Three electrons in a box with a barrier, in one dimension

Three electrons (ħ = m = 1) move in the continuum between hard walls at x = ±6, in the potential v(x) = 4χ[−0.5, 0.5], where χ is 1 on its interval and 0 elsewhere. They have the softened Coulomb repulsion w(r) = 1/√(r² + 1). E is the lowest doublet, and E′ the lowest quartet.

Bounds, including those on w, one-electron levels and Onsager's cost, are rounded outwards (lower ones down, upper ones up). Tabulated gaps and the percentage recovered come from the printed numbers.

The lowest one-electron levels are:
orbital | free wavenumber | energy to first order in v | certified at least
1 | (1/12)π | 0.034 + 0.663 | 0.141
2 | (1/6)π | 0.137 + 0.015 | 0.145
3 | (1/4)π | 0.308 + 0.633 | 0.564
4 | (1/3)π | 0.548 + 0.058 | 0.583
5 | (5/12)π | 0.857 + 0.579 | 1.261
Dropping w gives E ≥ 2 × 0.141 + 0.145 = 0.427, and w ≥ w(12) ≥ 0.083 for each of three pairs raises that to 0.676.

Onsager: w is positive definite, so the three electrons with countercharges 0.9, 0.6 and 0.9 at −3.75, 0 and 3.75 have energy ≥ 0, self-terms included. In place of their repulsion, v gains 0.9w(|x + 3.75|) + 0.6w(|x|) + 0.9w(|x − 3.75|), at a cost of ½(3 + 0.9² + 0.6² + 0.9²)w(0) + 1.08w(3.75) + 0.81w(7.5) ≤ 2.876. The new levels give E ≥ 2 × 1.121 + 1.127 − 2.876 = 0.493, recovering 7% of w's effect (about 0.969).

A preliminary trial state gives E ≤ 1.4. Bazley's inequality w ≥ P[P(w + c)⁻¹P]⁻¹P − c holds for any projection P and shift c > 0. If P keeps the orbital products with energy under the cutoff 1.4 + 3c, all others stay at or above 1.4, and a finite matrix gives the bound. Projected singly, the pairs in the orbitals (1,1,2), even or odd under exchange, would trade means for harmonic means:
pair | number | ⟨w⟩ | 1/⟨1/(w + 0.02)⟩ − 0.02
(1,1) even | 1 | 0.428 | 0.262
(1,2) odd | 1.5 | 0.428 − 0.256 ≈ 0.172 | 0.162
(1,2) even | 0.5 | 0.428 + 0.256 ≈ 0.684 | 0.602
First order is about 0.427 + 0.428 + 1.5 × 0.172 + 0.5 × 0.684 ≈ 1.455. The cutoff 1.46 keeps 18 doublets and gives 1.376. The best trial state's main configurations in the first eight orbitals have these uncertified weights.
orbitals | energy | in that matrix's lowest state | in the best trial state
(1,1,2) | 2 × 0.141 + 0.145 = 0.427 | 0.9377 | 0.9229
(1,3,4) | 0.141 + 0.564 + 0.583 = 1.288 | 0.0195 | 0.0188
(1,2,3) | 0.141 + 0.145 + 0.564 = 0.850 | 0.0128 | 0.0126
(1,2,5) | 0.141 + 0.145 + 1.261 = 1.547 | left out | 0.0106
(2,3,3) | 0.145 + 2 × 0.564 = 1.273 | 0.0108 | 0.0105
(1,1,4) | 2 × 0.141 + 0.583 = 0.865 | 0.0088 | 0.0099
(2,4,4) | 0.145 + 2 × 0.583 = 1.311 | 0.0089 | 0.0084
all others | – | 0.0015 | 0.0063

Rayleigh–Ritz gives upper bounds, and gaps are relative to w's effect, 0.969.
c | cutoff | states | lower | upper | gap | time
0.02 | 1.46 | 18 | 1.376 | 1.417 | 4.2% | 30 ms
0.3 | 2.3 | 44 | 1.3928 | 1.3980 | 0.54% | 40 ms
1 | 4.4 | 158 | 1.39569 | 1.39631 | 0.064% | 60 ms
2 | 7.4 | 390 | 1.396050 | 1.396129 | 0.0082% | 0.13 s
5 | 16.4 | 1489 | 1.396080 | 1.396117 | 0.0038% | 2.0 s
At the fixed cutoff 7.4, c = 0.1 gives 1.395928, c = 1 gives 1.396024, c = 2 gives 1.396050 and c = 2.2 gives only the omitted states' 7.4 − 3 × 2.2 = 0.8. Altogether 1.396080 ≤ E ≤ 1.396117. Even without w, the enclosures of the orbital energies would leave a gap of 3.2×10⁻⁵.

The same method encloses the other state.
state | bound without w | main orbitals and weight | lower | upper | minus E
lowest quartet | 0.850 | (1,2,3), 97% | 1.620792 | 1.620862 | [0.224675, 0.224782]

Other repulsions give:
w | E | E′ − E
0.1/√(r² + 1) | [0.53141, 0.53145] | [0.39994, 0.40006]
0.25/√(r² + 1) | [0.68238, 0.68243] | [0.36672, 0.36685]
0.5/√(r² + 1) | [0.92801, 0.92806] | [0.31472, 0.31484]
1.5/√(r² + 1) | [1.83301, 1.83309] | [0.15458, 0.15474]